Is there a gap in a qutrit chain with the moves 01 ↔ 10, 02 ↔ 20 and 12 ↔ 21?

Each site of an infinite chain has the states |0⟩, |1⟩, |2⟩, and H = Σhᵢ, where hᵢ acts on 2 consecutive sites as P₁ + P₂ + P₃ + P₄, with orthogonal projectors on
P₁: 2|01⟩ − |10⟩
P₂: |02⟩ − 2|20⟩
P₃: |12⟩ − |21⟩
P₄: |22⟩
Bound Δ, the infimum of the positive spectrum over all finite defects and domain walls between zero-energy states.

Lower bounds on the levels εₘ are rounded down.

The moves conserve the counts N(1) and N(2). Up to period 3, the repeating patterns on which no term acts are 0 and 1.

On 3 sites, h₁+h₂ splits the strings on which it acts into connected classes:
001 010 100 (and 2 more with this spectrum): [[4,−2,0], [−2,5,−2], [0,−2,1]]/5, eigenvalues 0, 3/5, 7/5
012 021 102 120 201 210: [[13,−5,−4,0,0,0], [−5,7,0,0,−4,0], [−4,0,4,−4,0,0], [0,0,−4,13,0,−5], [0,−4,0,0,16,−4], [0,0,0,−5,−4,7]]/10, characteristic polynomial x(x − 2)(50x² − 100x + 33)², eigenvalues 0, (10 − √34)/10 (×2), (10 + √34)/10 (×2), 2
022 202 220: [[6,−2,0], [−2,5,−2], [0,−2,9]]/5, eigenvalues 3/5, 7/5, 2
112 121 211: [[1,−1,0], [−1,2,−1], [0,−1,1]]/2, eigenvalues 0, 1/2, 3/2
122 212 221: [[3,−1,0], [−1,2,−1], [0,−1,3]]/2, eigenvalues 1/2, 3/2, 2
222: 2

Lower bounds. Let εₘ be the least nonzero level of m consecutive terms with open ends. Terms more than 1 apart commute, so their products are ≥ 0, and ‖h‖ ≤ 1. Squaring the block and adding its translates, as Knabe did, then gives Δ ≥ (mεₘ − 1)/(m − 1), which no length below makes positive. A semidefinite program also looks for a γ for which H² − γH splits into positive m-term pieces and positive distant products, so Δ ≥ γ.
m | largest matrix | εₘ ≥ | in the class of | unknowns in the program | γ | seconds
2 | 6 | 0.4169 | 012 | 4 | fails (≈ −0.14) | 0.02
3 | 12 | 0.2207 | 0112 | 40 | fails (≈ −0.0040) | 0.05
4 | 30 | 0.1355 | 01112 | 312 | none | 0.2
5 | 90 | 0.0919 | 011112 | – | not run | 0.04
6 | 210 | 0.0620 | 0011112 | – | not run | 0.1

Upper bounds. H maps a finite defect in such patterns only to other shapes and positions of it, and any positive level among these is at least Δ (z is the Bloch phase per step, tried at ±1). A search of hundreds of defects for low levels gave these examples:
- …000 1 000… only hops, in steps of 1. On it 5H = 5 − 2z − 2z⁻¹. At z = 1 this is 1/5.
- …111 2 111… only hops, in steps of 1. On it 2H = 2 − z − z⁻¹. Its rank is 0 at z = 1 but 1 at z = −1. So a band rises continuously from zero, as about 0.50 times the squared change in wave number.

Hence Δ = 0, and no block of any length could give a positive bound.